Ranking four arrangements of two electrons on charges 3/2, 1/2 and 3/2 at R = 2.5 bohr

Two electrons (three for doublets and quartets) move in the continuum around fixed charges Z = 3/2, 3/2 and 1/2. In atomic units Ĥ is the sum of h = −∇²/2 − ΣZ/r for each electron and the Coulomb energies among the electrons and among the centres. With R = 2.5, the shapes are:
(a) X(1), X(2) and X(3) lie on a line in that order, with spacing R, with charges (3/2, 1/2, 3/2) (D∞h)
(b) X(1), X(2) and X(3) lie on a line in that order, with spacing R, with charges (3/2, 3/2, 1/2) (C∞v)
(c) X(1) and X(3) are each a distance R from X(2), at an angle of 90°, with charges (3/2, 1/2, 3/2) (C2v, in the yz plane)
(d) X(1), X(2) and X(3) form an equilateral triangle of side R, with charges (3/2, 3/2, 1/2) (C2v, in the yz plane)
How are their lowest singlets, triplets and doublets ordered?

Bounds are rounded outwards (lower ones down, upper ones up). Widths come from the printed bounds.

Each shape's own Coulomb energy, and certified bounds on its lowest one-electron levels, are:

shape | centres' energy | lower bounds on the levels of h
(a) | 2·(3/4)/2.5 + (9/4)/5 = 1.05 | 1σg −1.6499, 1σu −1.6226, 2σg −1.0235
(b) | (3/4)/2.5 + (9/4)/2.5 + (3/4)/5 = 1.35 | 1σ −1.9986, 2σ −1.7208, 1π −0.9374
(c) | 2·(3/4)/2.5 + (9/4)/3.536 ≈ 1.236 | 1a₁ −1.8135, 1b₂ −1.7118, 2a₁ −1.0450
(d) | 2·(3/4)/2.5 + (9/4)/2.5 = 1.5 | 1a₁ −2.0590, 1b₂ −1.7695, 2a₁ −1.1136

The electrons' repulsion is positive, so filling those levels gives a lower bound, called bare. Bazley's bound restores part of the repulsion, by the Cauchy–Schwarz inequality 1/r₁₂ ≥ (Q r₁₂ Q)⁻¹ on a set Q of orbital pairs. Correlated Gaussians give the upper bound. If that lies below Bazley's bound ρ on the next level of the same symmetry (or a later one, if several are treated together), their residual, weighted by the inverse kinetic energy, gives a third lower bound (Temple and Lehmann). The lowest singlet has no node and so is totally symmetric, while for other spins the lower bounds are taken over every symmetry and Gaussians are tried in the likeliest. The leading configurations' weights are uncertified. Energies below include the centres' own, unrounded. Each enclosure's width is divided by the difference between the table's highest and lowest upper bounds, and braces group overlapping enclosures.

singlet | lowest found | bare | Bazley | best enclosure | width
(a) | ¹Σg⁺ (1σg)² 54% | −2.250 | −2.012 | [−2.01109679, −2.01109120] | 0.0080%
(b) | ¹Σ⁺ (1σ)² 80% | −2.648 | −2.087 | [−2.0729057, −2.0728855] | 0.029%
(c) | ¹A₁ (1a₁)² 67% | −2.391 | −2.010 | [−2.00316775, −2.00316385] | 0.0056%
(d) | ¹A₁ (1a₁)² 86% | −2.618 | −2.057 | [−2.04363576, −2.04363042] | 0.0077%

So (b) < (d) < (a) < (c), with (b) the lowest of these by at least 0.02924974. Of 6 comparisons with the upper bounds, the bare bounds settle 0, Bazley's 6 and the best 6. Without the centres' energy the order is (d) < (b) < (c) < (a).

triplet | lowest found | bare | Bazley | best enclosure | width
(a) | ³Σu⁺ 1σg 1σu over 99% | −2.223 | −2.011 | [−2.00996534, −2.00996252] | 0.0032%
(b) | ³Σ⁺ 1σ 2σ 99% | −2.370 | −1.979 | [−1.97239508, −1.97238977] | 0.0061%
(c) | ³B₂ 1a₁ 1b₂ 99% | −2.289 | −1.992 | [−1.98575116, −1.98574386] | 0.0084%
(d) | ³B₂ 1a₁ 1b₂ 99% | −2.329 | −1.929 | [−1.92304224, −1.92304010] | 0.0025%

So (a) < (c) < (b) < (d), with (a) the lowest of these by at least 0.02421136. Of 6 comparisons with the upper bounds, the bare bounds settle 0, Bazley's 6 and the best 6. Without the centres' energy the order is (d) < (b) < (c) < (a).

doublet | lowest found | bare | Bazley | best enclosure | width
(a) | ²Σu⁺ | −3.873 | −2.725 | [−2.688176, −2.687230] | 1.5%
(b) | ²Σ⁺ | −4.368 | −2.803 | [−2.7637, −2.7504] | 21%
(c) | ²B₂ | −4.103 | −2.766 | [−2.72814, −2.72195] | 9.8%
(d) | ²B₂ | −4.388 | −2.801 | [−2.75076, −2.74905] | 2.7%

So {(b), (d)} < (c) < (a). Of 6 comparisons with the upper bounds, the bare bounds settle 0, Bazley's 2 and the best 5. Without the centres' energy the order is (d) < (b) < (c) < (a).